Two qubits with ZZ coupling, and two modes with anisotropic and bond coupling

With Pauli matrices X, Y, Z and untruncated oscillators a and b, in units of a's quantum,
H = Z₁ + Z₂ − 0.5Z₁Z₂ + a†a + b†b + [(0.5(X₁ + X₂) + 0.25i(Y₁ + Y₂))a† + h.c.] + 0.3Z₁Z₂(b + b†).
Bound the ground energy E from below, by sums of squares and by constraints on the ground state's moments.

Bounds are rounded outwards (lower ones down, upper ones up). Gaps and percentages come from the printed numbers, unless stated otherwise.

H is real and commutes with Z₁Z₂(−1)^(a†a) and the relabelling (2 → 1, 1 → 2). A Ritz state with up to 8 quanta gives E ≤ −2.87207713, which is S ≈ 0.372 below the uncoupled level at −2.500. Dropping the squares A†A with A = 0.5(X₁ + X₂) + 0.25i(Y₁ + Y₂) + a and A†A with A = 0.3Z₁Z₂ + b leaves −0.715 + 1.25(Z₁ + Z₂) − 0.5(X₁X₂ + Z₁Z₂) − 0.125Y₁Y₂, so E ≥ −3.7430, a gap of 2.3 S.

Any other squares A†A may be dropped too, if what remains acts on the qubits alone. Letting A combine a, a†, b, b† and qubit operators of the same symmetry gives −2.9022, closing 97% of that gap. Further terms in A, the best pair first, with the runners-up in brackets:
X₁X₂a and X₁X₂a†: −2.8950, 97% closed (in their place, the pair with Z₁Z₂a would reach about −2.8953 and that with Y₁Y₂a −2.8968).
(i(Y₁Z₂a + Z₁Y₂a)) and (i(Y₁Z₂a† + Z₁Y₂a†)): −2.8862, 98% closed (in their place, the pair with (X₁a + X₂a) would reach about −2.8892 and that with Y₁Y₂a −2.8949).
Z₁Z₂b and Z₁Z₂b†: −2.8799, 99% closed (in their place, the pair with (X₁a + X₂a) would reach about −2.8824 and that with Y₁Y₂b −2.8824).

Pruned and rounded, such a certificate is H = R + Σ Qᵢⱼvᵢ†vⱼ, with Q positive semidefinite and given by its lower triangle:
v = (i(Y₁ + Y₂), X₁Z₂ + Z₁X₂, a, a†, X₁X₂a, X₁X₂a†),
Q = [0.124; 0.11, 0.124; 0.049, −0.011, 0.29; −0.11, −0.091, −0.042, 0.103; 0.01, −0.048, −0.032, −0.042, 0.29; 0.091, 0.11, −0.042, −0.075, −0.042, 0.103].
v = (Z₁ + Z₂, Y₁Y₂, Z₁Z₂, b, i(Y₁Z₂a + Z₁Y₂a), i(Y₁Z₂a† + Z₁Y₂a†)),
Q = [0.218; −0.035, 0.007; 0.5, −0.082, 1.243; 0, 0, 0.3, 1; 0.135, −0.022, 0.311, 0, 0.085; 0.068, −0.011, 0.156, 0, 0.042, 0.022].
Expanding reproduces H's terms with oscillators, here up to adjoints and relabelling:
X₁a: 0.022 + 0.011 + 0.311 + 0.156 = 0.5
iY₁a: −0.049 − 0.11 − 0.048 − 0.11 + 0.135 − 0.068 = −0.25
Z₁Z₂b: 0.3
a†a: 0.29 + 0.103 + 0.29 + 0.103 + 2·0.085 + 2·0.022 = 1
b†b: 1
X₁Z₂a: −0.01 − 0.091 − 0.011 − 0.091 + 0.135 + 0.068 = 0
a²: −0.042 − 0.042 + 2·0.042 = 0
X₁X₂a²: −0.042 − 0.042 + 2·0.042 = 0
X₁X₂a†a: −2·0.032 − 2·0.075 + 2·0.085 + 2·0.022 = 0
What remains is R = −2.432 − 0.498X₁X₂ − 0.496(Y₁Y₂ + Z₁Z₂), whose lowest eigenvalue gives E ≥ −2.93. This short version closes 93% of the first gap.

Allowing every A that is linear in the oscillators is the same as minimizing ⟨H⟩ over moments of degree 2 with all ⟨A†A⟩ ≥ 0, and gives −2.872171. An eigenstate also has ⟨[H, O]⟩ = 0, which that optimum violates. Of the most violated cases, these four gain most, with shares from unrounded bounds:
[H, X₁a] = −0.5 + 0.25Z₁ − 0.5X₁X₂ − 0.25iX₁Y₂ − X₁a + 2iY₁a − iY₁Z₂a − 0.5(Z₁a² − Z₁a†a) + 0.6i(Y₁Z₂ab + Y₁Z₂b†a) has the mean 8.2e-4. Imposed alone, it closes under 1% of what is left.
[H, iY₁a] = 0.25 − 0.5Z₁ − 0.5iY₁X₂ + 0.25Y₁Y₂ + 2X₁a − iY₁a − X₁Z₂a − Z₁a² − Z₁a†a + 0.6(X₁Z₂ab + X₁Z₂b†a) has the mean 6.5e-4. Imposed alone, it closes under 1% of what is left.
[H, X₁Z₂a] = −0.5Z₂ − 0.25(X₁X₂ − Z₁Z₂) − 0.5iX₁Y₂ − iY₁a − X₁Z₂a + 2iY₁Z₂a + 0.6i(Y₁ab + Y₁b†a) + 0.5(X₁X₂a² − X₁X₂a†a − Z₁Z₂a² + Z₁Z₂a†a) − i(X₁Y₂a² + X₁Y₂a†a) has the mean 5.7e-4. Imposed alone, it closes under 1% of what is left.
[H, Z₁Z₂b] = −0.3 − Z₁Z₂b + 0.5(X₁Z₂ab − X₁Z₂a†b + Z₁X₂ab − Z₁X₂a†b) − i(Y₁Z₂ab + Y₁Z₂a†b + Z₁Y₂ab + Z₁Y₂a†b) has the mean 5.1e-4. Imposed alone, it closes under 1% of what is left.
A ground state has ⟨O†[H, O]⟩ ≥ 0 as well, since O cannot lower its energy. The cases that limit the fourth moments are
O = a²: ⟨X₁a†²a + X₂a†²a + 0.5i(Y₁a†²a + Y₂a†²a) + 2a†²a²⟩ ≤ 0.
O = ab: ⟨0.5(X₁a†b†b + X₂a†b†b) + 0.25i(Y₁a†b†b + Y₂a†b†b) + 0.3Z₁Z₂a†b†a + 2a†b†ab⟩ ≤ 0.
O = b²: ⟨0.6Z₁Z₂b†²b + 2b†²b²⟩ ≤ 0.

In the table O runs over the products whose commutator fits the degree, and ⟨Oᵢ†[H, Oⱼ]⟩ is a positive matrix.
constraints | moments | lower bound | gap/S | time
degree 2: squares | 44 | −2.872171 | 2.5e-4 | 20 ms
and [H, O] | 44 | −2.872131 | 1.4e-4 | 20 ms
and O†[H, O] | 44 | −2.872131 | 1.4e-4 | 40 ms
degree 4: squares alone | 189 | −2.872170 | 2.5e-4 | 0.1 s
and O†[H, O] for O = a², ab, b² | 189 | −2.872090 | 3.5e-5 | 0.1 s
and [H, O] | 189 | −2.8720826 | 1.5e-5 | 0.2 s
and O†[H, O] | 189 | −2.87207743* | 8.1e-7 | 0.3 s
*Proved, but the solver was too inaccurate to tell whether these constraints give more.
Squares of degree 4 alone gain nothing beyond numerical accuracy, as their quartic terms cannot cancel. The solver's residuals are bounded with the ground state's ‖aᵏψ‖ ≤ 1.5ᵏ and ‖bᵏψ‖ ≤ 0.3ᵏ, which follow from taking those powers for O. Maximizing ⟨H⟩ under the last row's constraints gives E ≤ −2.8720765 with no trial state.

With ⟨H⟩ held below the Ritz bound, the sixth row encloses these moments of the equal mixture of ground states:
moment | first row's optimum (uncertified) | proved
⟨Z₁⟩ | −0.923 | [−0.9231, −0.9230]
⟨Z₁Z₂⟩ | 0.865 | [0.8648, 0.8649]
⟨X₁a⟩ | −0.223 | [−0.2225, −0.2224]
⟨iY₁a⟩ | 0.166 | [0.1660, 0.1661]
⟨Z₁Z₂b⟩ | −0.239 | [−0.2388, −0.2386]
⟨a²⟩ | 0.140 | [0.1393, 0.1395]
⟨a†a⟩ | 0.093 | [0.0923, 0.0924]
⟨b†b⟩ | 0.068 | [0.0682, 0.0683]